He₂³⁺ at a bond length of 0.6 in a magnetic field of 2: a short moment bootstrap, with its complete proof

An electron moves around two fixed nuclei on the z axis: A, of charge 2, at z = −0.3, and B, of charge 2, at z = 0.3. Its distances are a from A, b from B and ρ from the axis. A magnetic field of strength 2 is parallel to z. In the symmetric gauge, and with spin left out, it adds 2²/8 times the squared distance from the axis. E is the lowest level with angular momentum 0 about the z axis. In atomic units, without the constant Coulomb energy between A and B,
  H = −∇²/2 + V, with V = −2/a − 2/b + ρ²/2.
A large variational calculation gives a computed E, which guides the searches but is not used in the proofs. The task is to bound E from both sides without a basis set, by a proof that can be checked by hand.

Use the prolate spheroidal coordinates λ = 5(a + b)/3 and μ = 5(a − b)/3, and let p = λ² − μ², so that λ ≥ 1, −1 ≤ μ ≤ 1 and V = 9(1 − μ²)(λ² − 1)/200 − 40λ/(3p). The lowest state is unique and has no nodes, so it is a function of λ and μ that is even in μ. With Δ = ∇²,
  |∇λ|² = 100(λ² − 1)/(9p), |∇μ|² = 100(1 − μ²)/(9p), ∇λ·∇μ = 0, Δλ = 200λ/(9p), Δμ = −200μ/(9p).

Let ψ be the lowest state, ⟨X⟩ the mean of X with weight |ψ|², and g = ∇ ln ψ. For any function f, ⟨f(H − E)⟩ = 0, which after integrating by parts reads
  ⟨f|g|²/2 + f(V − E) − Δf/4⟩ = 0.
For any vector field Y, integrating by parts gives
  ⟨Y·g + div Y/2⟩ = 0,
where div(h∇v) = ∇h·∇v + hΔv. Here Y and ∇f must stay bounded near the charges, have no jumps, and grow at most like a power, so that no boundary term is left. The bootstrap keeps a few of these identities, forgets that they come from a wave function, and allows any probability distribution of the configuration and of g that satisfies them. The bound is the lowest energy of any allowed distribution. An identity that this distribution already satisfies can't improve it alone. One that it violates may not either, if other distributions tie with it. To prove a bound, add the identities with multipliers, so that f and Y become sums. Completing the square in g gives
  ⟨f(V − E) − Δf/4 + div Y/2 − |Y|²/(2f)⟩ ≤ 0, provided that f ≥ 0.
So if the function in these brackets is nowhere negative with E₀ in place of E, then (E − E₀)⟨f⟩ ≥ 0, and E ≥ E₀. “Proved” means that this was verified rigorously for all configurations by Bernstein subdivision. Proved bounds are rounded outwards, the window comes from the printed bounds, and its percentage is rounded up. Limits are for ε → 0⁺, and a vanishing probability can still add to a mean that is large there. The distributions are rounded, so they meet even the kept identities only to within about 3% of their terms.

Each round scans a list of 15 simple identities for single additions, taking each f with its matching Y. It also looks for groups, by adding all the identities up to some degree and, if they gain, dropping the least useful in turn. It sets aside additions that gain too little, are numerically doubtful, or would make more than 6 identities in all. Of the rest it keeps the one with the largest estimate of ln(old gap/new gap)/(n + 1), even if another has a better bound. Here n is the number of identities added, and the gap is to the computed E. Any other additions shown are picked afterwards, and only if their bounds are worse and don't nearly tie. The tests on the distributions also come afterwards, and play no part in the choice.

Start with (1) and (2):
  (1) f = 1: ⟨|g|²⟩/2 + 9⟨(1 − μ²)(λ² − 1)⟩/200 − 40⟨λ/p⟩/3 − E = 0.
  (2) Y = ∇λ: ⟨∇λ·g⟩ + 100⟨λ/p⟩/9 = 0.
With f = 1 and Y = 1.2∇λ, E ≥ −8 is proved.
The allowed distribution with the lowest energy is about this one (computed), which no wave function has:
  probability 1 at λ = 3, μ = 1 (on the axis, 0.60 from B), with g = −1.2∇λ
  probability 1.7ε at λ = 1 + ε, μ = 1 (at B), with g = −1.2∇λ

Round 1. Some of the candidate identities, tested on this distribution with E = −8:
  (3) Y = μ∇μ: ⟨μ∇μ·g⟩ + 50⟨1/p⟩/9 − 50⟨μ²/p⟩/3 = 0.
    Here the left side is 0 + 5.4 − 16.3 ≈ −10.9.
  (4) f = λ: ⟨λ|g|²⟩/2 − 50⟨λ/p⟩/9 − 40⟨λ²/p⟩/3 + 9⟨λ(1 − μ²)(λ² − 1)⟩/200 − E⟨λ⟩ = 0.
    Here the left side is 24.0 − 6.8 − 26.3 + 0 + 24.0 ≈ 14.9.
  (5) Y = λ∇λ: ⟨λ∇λ·g⟩ + 50⟨λ²/p⟩/3 − 50⟨1/p⟩/9 = 0.
    Here the left side is −40.0 + 32.9 − 5.4 ≈ −12.5.
Adding identities to those kept so far would give (computed):
  (3): E ≥ −5.55
  (4) and (5): no gain (meaning under about 1% of what is left to gain)
Keep (3). The optimum is near f = 1 and Y = 0.925∇λ − 0.357μ∇μ.
The search goes on, and adds identities in one more round. A short proof is then sought for each round in turn, from the last back, and this is the latest round that gives one. The best bound proved along the way, by Bernstein subdivision, is E ≥ −5.384, with f = 1 + 0.01λ² + 0.063μ² and Y = (0.8461 + 0.082λ)∇λ − 0.31μ∇μ.

For a short proof, settle for E₀ = −5.58. Try larger and larger scales for the multipliers, rounding them to whole numbers one at a time and optimizing the rest again. The shortest proof found has f = 25 and Y = 23∇λ − 9μ∇μ. Then
  Δf = 0
  div Y = −100(9 − 46λ − 27μ²)/(9p)
  |Y|² = 52900(λ² − 1)/(9p) + 900μ²(1 − μ²)/p
  U = f(V − E₀) − Δf/4 + div Y/2 = (81p(123 + λ² + μ² − λ²μ²) − 400(9 + 14λ − 27μ²))/(72p)
No term of f is negative, so it remains to show that 2fU ≥ |Y|². Multiply by D = 36(λ² − μ²), which is positive:
  2DU = −3600 − 5600λ + 9963λ² + 837μ² + 81λ⁴ − 81μ⁴ − 81λ⁴μ² + 81λ²μ⁴
  D|Y|² = −211600 + 211600λ² + 32400μ² − 32400μ⁴
  N = D(2fU − |Y|²) = 121600 − 140000λ + 37475λ² − 11475μ² + 2025λ⁴ + 30375μ⁴ − 2025λ⁴μ² + 2025λ²μ⁴
Using the symmetry, put λ = 1 + v, with 0 ≤ μ ≤ 1 and v ≥ 0. Then
  N = 21100 − 56950v − 13500μ² + 49625v² − 8100μ²v + 8100v³ + 32400μ⁴ − 12150μ²v² + 2025v⁴ + 4050μ⁴v − 8100μ²v³ + 2025μ⁴v² − 2025μ²v⁴
    = 3400(2 − 3v)² + 1400(1 − μ²)(2 − 3v)² + 5600(2μ² − v)² + 5(2 − 5μ²)²(75 + 28v) + 25(1 − μ²)(16 + 324v³ + 81v⁴) + 90v + 825v² + 300μ²v + 625μ⁴ + 450μ²v² + 550μ⁴v + 2025μ⁴v²
In the final forms, every term is a product of squares and of factors that are nonnegative in the allowed ranges, so N ≥ 0 everywhere, and E ≥ −5.58.

For an upper bound, try ψ = P exp(−S), with S = αλ and P a polynomial. With the parameters optimized (computed), a constant polynomial gives −5.292.
For one more term in it, eight candidates are tried. The best, and a few of those that do clearly worse, would give:
  λ²: −5.296
  λ²μ²: −5.310
  μ²: −5.332
  λ: −5.296
Keep μ².

Take S = 14λ/15 and P = 5 + μ². By the variational principle E ≤ ⟨WP² + |∇P|²/2⟩/⟨P²⟩, where ⟨X⟩ is now the mean of X with weight exp(−2S). Here
  W = V + ΔS/2 − |∇S|²/2 = 392/(81p) − 9/200 − 80λ/(27p) − 392λ²/(81p) + 9λ²/200 + 9μ²/200 − 9λ²μ²/200
  P² = 25 + 10μ² + μ⁴
  |∇P|²/2 = 200(μ² − μ⁴)/(9p)
The volume element is proportional to λ² − μ², with μ from 0 to 1 and λ from 1 to ∞. Every integrand is then a polynomial times exp(−kλ), and the integrals Aₙ of λⁿ exp(−kλ) obey Aₙ = A₀ + nAₙ₋₁/k.
With the exact means, ⟨P²⟩ ≈ 28.116 and ⟨WP² + |∇P|²/2⟩ ≈ −149.89, which proves E ≤ −5.331.

Together, −5.58 ≤ E ≤ −5.331, a window of 0.249. The continuum starts at 1, so the state is bound, and the window is at most 4.0% of its binding energy.